Order of two Bloch levels at X in a face-centred cubic lattice with space group F4̄3m

A particle in the infinite continuum has H = −∇² + V, with

V = −3 C₁ + 1.5 C₂ + 1.5 C₃
C₁ = sin x sin y sin z
C₂ = cos 2x + cos 2y + cos 2z
C₃ = cos 3x cos y cos z + cyclic

Lengths are in units of a/2π and energies of (2πħ/a)²/2m, for a cube of side a. Reciprocal vectors G = (h, j, l) have integer entries that are all even or all odd, and |G|² = h² + j² + l².

At Bloch vector k = (1, 0, 0), sector A is even under (x, y, z) → (−x, z, −y) and (x, z, y). Sector B is even under (x, z, y), and odd under (−x, −y, z). Bound their lowest levels, E_A and E_B, and Δ = E_B − E_A. “+ cyclic” adds the two images, under x → y → z → x, of all the terms before it in its sum.

Bounds are rounded outwards (lower ones down, upper ones up). Percentages, and bounds on Δ for this V, come from the printed numbers.

Term by term V ≥ −(3×1 + 1.5×3 + 1.5×3) = −12, and subdividing the cell proves V ≥ v = −7.51.

Sector A has symmetrized waves of kinetic energy 1, 2, 5, …, of which 18 are needed.

function | kinetic energy t | mean square
f₁ = cos x | 1 | 1/2
f₂ = cos y cos z | 2 | 1/4
f₃ = cos x cos 2y + cos x cos 2z | 5 | 1/2
f₄ = cos 2x cos y cos z | 6 | 1/8
f₅ = sin 2x sin y sin z | 6 | 1/8
f₆ = cos 3x | 9 | 1/2
f₇ = cos x cos 2y cos 2z | 9 | 1/8
f₈ = cos 3y cos z + cos y cos 3z | 10 | 1/2
f₉ = cos 3x cos 2y + cos 3x cos 2z | 13 | 1/2
f₁₀ = cos 2x cos 3y cos z + cos 2x cos y cos 3z | 14 | 1/4
f₁₁ = sin 2x sin 3y sin z + sin 2x sin y sin 3z | 14 | 1/4
f₁₂ = cos x cos 4y + cos x cos 4z | 17 | 1/2
f₁₃ = cos 4x cos y cos z | 18 | 1/8
f₁₄ = cos 3y cos 3z | 18 | 1/4
f₁₅ = cos 2x cos 3y cos 3z | 22 | 1/8
f₁₆ = cos 4x cos 3y cos z + cos 4x cos y cos 3z | 26 | 1/4
f₁₇ = cos 5y cos z + cos y cos 5z | 26 | 1/2
f₁₈ = cos 2x cos 5y cos z + cos 2x cos y cos 5z | 30 | 1/4

C₁f₁ = (1/2) f₅
C₂f₁ = (1/2) f₁ + f₃ + (1/2) f₆
C₃f₁ = (1/2) f₄ + (1/2) f₈ + (1/2) f₁₀ + (1/2) f₁₃
Vf₁ = 0.75 f₁ + 1.5 f₃ + 0.75 f₄ − 1.5 f₅ + 0.75 f₆ + 0.75 f₈ + 0.75 f₁₀ + 0.75 f₁₃
C₁f₃ = −(1/2) f₅ + (1/4) f₁₁
C₂f₃ = f₁ + (1/2) f₃ + 2 f₇ + (1/2) f₉ + (1/2) f₁₂
C₃f₃ = (1/2) f₂ + f₄ + (1/4) f₈ + (1/2) f₁₀ + (1/2) f₁₃ + (1/2) f₁₄ + (1/2) f₁₅ + (1/4) f₁₆ + (1/4) f₁₇ + (1/4) f₁₈
Vf₃ = 1.5 f₁ + 0.75 f₂ + 0.75 f₃ + 1.5 f₄ + 1.5 f₅ + 3 f₇ + 0.375 f₈ + 0.75 f₉ + 0.75 f₁₀ − 0.75 f₁₁ + 0.75 f₁₂ + 0.75 f₁₃ + 0.75 f₁₄ + 0.75 f₁₅ + 0.375 f₁₆ + 0.375 f₁₇ + 0.375 f₁₈

So f₁ has energy θ = 1 + 0.75 = 1.75, and squared couplings (after normalization) w₃ = 1.5² = 2.25, w₄ = 0.75²/4 = 0.140625, w₅ = 1.5²/4 = 0.5625, w₆ = 0.75² = 0.5625, w₈ = 0.75² = 0.5625, w₁₀ = 0.75²/2 = 0.28125 and w₁₃ = 0.75²/4 = 0.140625. Orthogonal to f₁ and f₃, H ≥ t + v ≥ 2 − 7.51 = −5.51. So E = −5.54 is a lower bound if the Schur complement of H − E on f₁ and f₃ is nonnegative. Each other function lowers that by at most the product of its couplings over t + v − E, which leaves 1/2 × [[a, b], [b, c]], with
a = 7.29 − 0.703125/4.03 − 0.5625/7.03 − 0.5625/8.03 − 0.28125/12.03 − 0.140625/16.03 ≥ 6.933
c = 11.29 − 0.28125/0.03 − 1.125/4.03 − 2.25/7.03 − 0.140625/8.03 − 0.5625/11.03 − 0.5625/12.03 − 0.5625/15.03 − 0.421875/16.03 − 0.140625/20.03 − 0.2109375/24.03 − 0.0703125/28.03 ≥ 1.118
|b| = |1.5 + 0.28125/4.03 − 0.28125/8.03 − 0.28125/12.03 − 0.140625/16.03| ≤ 1.503
As a > 0 and ac ≥ b², E_A ≥ −5.54. From above, f₁ + u f₃ has energy (1.75 + 3 u + 5.75 u²)/(1 + u²), and u = −0.33 gives E_A ≤ 1.26.

Sector B starts at t = 1, 2, 5, …, of which 13 are needed.

function | t | mean square
g₁ = sin x | 1 | 1/2
g₂ = sin y sin z | 2 | 1/4
g₃ = sin x cos 2y + sin x cos 2z | 5 | 1/2
g₄ = cos 2x sin y sin z | 6 | 1/8
g₅ = sin 2x cos y cos z | 6 | 1/8
g₆ = sin 3x | 9 | 1/2
g₇ = cos x sin 2y sin 2z | 9 | 1/8
g₈ = sin x cos 2y cos 2z | 9 | 1/8
g₉ = sin 3y sin z + sin y sin 3z | 10 | 1/2
g₁₀ = sin 2x cos 3y cos z + sin 2x cos y cos 3z | 14 | 1/4
g₁₁ = cos 3x sin 2y sin 2z | 17 | 1/8
g₁₂ = sin 4x cos y cos z | 18 | 1/8
g₁₃ = cos x sin 4y sin 2z + cos x sin 2y sin 4z | 21 | 1/4

C₁g₁ = (1/2) g₂ − (1/2) g₄
C₂g₁ = −(1/2) g₁ + g₃ + (1/2) g₆
C₃g₁ = −(1/2) g₅ + (1/2) g₁₀ + (1/2) g₁₂
Vg₁ = −0.75 g₁ − 1.5 g₂ + 1.5 g₃ + 1.5 g₄ − 0.75 g₅ + 0.75 g₆ + 0.75 g₁₀ + 0.75 g₁₂
C₁g₂ = (1/4) g₁ − (1/4) g₃ + (1/4) g₈
C₂g₂ = −g₂ + g₄ + (1/2) g₉
C₃g₂ = −(1/2) g₇ + (1/4) g₁₁ + (1/4) g₁₃
Vg₂ = −0.75 g₁ − 1.5 g₂ + 0.75 g₃ + 1.5 g₄ − 0.75 g₇ − 0.75 g₈ + 0.75 g₉ + 0.375 g₁₁ + 0.375 g₁₃

Here θ = 1 − 0.75 = 0.25, and w₂ = 1.5²/2 = 1.125, w₃ = 1.5² = 2.25, w₄ = 1.5²/4 = 0.5625, w₅ = 0.75²/4 = 0.140625, w₆ = 0.75² = 0.5625, w₁₀ = 0.75²/2 = 0.28125 and w₁₂ = 0.75²/4 = 0.140625. Keeping g₁ and g₂, with E = −3.94 below 5 − 7.51:
a = 4.19 − 2.25/1.43 − 0.703125/2.43 − 0.5625/5.43 − 0.28125/10.43 − 0.140625/14.43 ≥ 2.186
c = 2.22 − 0.5625/1.43 − 0.5625/2.43 − 0.28125/5.43 − 0.5625/6.43 − (9/256)/13.43 − 0.0703125/17.43 ≥ 1.449
|b| = |−0.75 − 1.125/1.43 − 0.5625/2.43| ≤ 1.769
As a > 0 and ac ≥ b², E_B ≥ −3.94. From above, g₁ + u g₂ has energy (0.25 − 1.5 u + 0.25 u²)/(1 + 0.5 u²), and u = 1.3 gives E_B ≤ −0.69.

So far −5.2 ≤ Δ ≤ 4.85, which leaves the order open. Now let P project on a sector's n functions of least kinetic energy, listed above or not. Ritz's upper bound ignores the rest. Schur's lower bound keeps the couplings to them, but lowers V to −7.51 among them. Aronszajn's lowers W = V + 7.51 ≥ 0 to WP(PWP)⁻¹PW, and also bounds the second level, which Temple's inequality needs.

sector | n | Ritz (upper) | Schur | Aronszajn | Temple | (upper − best lower)/splitting | time
A | 1 | 1.75 | −5.52 | −5.52 | no bound | 278% | 5 ms
A | 3 | 1.24 | −1.88 | −1.72 | no bound | 113% | 4 ms
A | 8 | 0.83 | 0.40 | 0.45 | −0.49 | 15% | 5 ms
A | 18 | 0.6985 | 0.6889 | 0.6893 | 0.6295 | 0.35% | 6 ms
A | 40 | 0.69198 | 0.69180 | 0.69181 | 0.68954 | 0.0065% | 10 ms
A | 88 | 0.69183898 | 0.69183866 | 0.69183866 | 0.69183030 | 1.2×10⁻⁵% | 22 ms
B | 1 | 0.25 | −5.74 | −5.54 | no bound | 221% | 5 ms
B | 3 | −1.29 | −3.11 | −2.71 | no bound | 54% | 5 ms
B | 8 | −1.76 | −2.09 | −2.04 | −2.43 | 11% | 5 ms
B | 18 | −1.9190 | −1.9297 | −1.9290 | −1.9765 | 0.38% | 6 ms
B | 40 | −1.92663 | −1.92678 | −1.92678 | −1.92822 | 0.0057% | 10 ms
B | 88 | −1.92675659 | −1.92675680 | −1.92675680 | −1.92676072 | 8.0×10⁻⁶% | 22 ms

Hence −2.61859578 ≤ Δ ≤ −2.61859525, and B is lower. Among all the levels at this k (uncertified), E_A is band 2 and E_B is band 1.

First-order perturbation theory gives Δ = −1.5. Second order gives 1.75 − 2.25/4 − 0.703125/5 − 0.5625/8 − 0.5625/9 − 0.28125/13 − 0.140625/17 ≈ 0.884 for A, which is provably too high, by about 7.3% of |Δ|. For B it gives 0.25 − 1.125/1 − 2.25/4 − 0.703125/5 − 0.5625/8 − 0.28125/13 − 0.140625/17 ≈ −1.678, which is provably too high, by about 9.5% of |Δ|.

By Hellmann–Feynman, ⟨C⟩ is a level's slope in that term's amplitude. The means in the converged states are uncertified, and the last column is proved.

term | mean in f₁ | in state A | in g₁ | in state B | Δ without the term
C₁ | 0 | 0.23 | 0 | 0.62 | [−1.44, −1.43]
C₂ | 1/2 | −0.48 | −1/2 | −1.61 | [−0.662, −0.661]
C₃ | 0 | −0.11 | 0 | −0.03 | [−2.68, −2.67]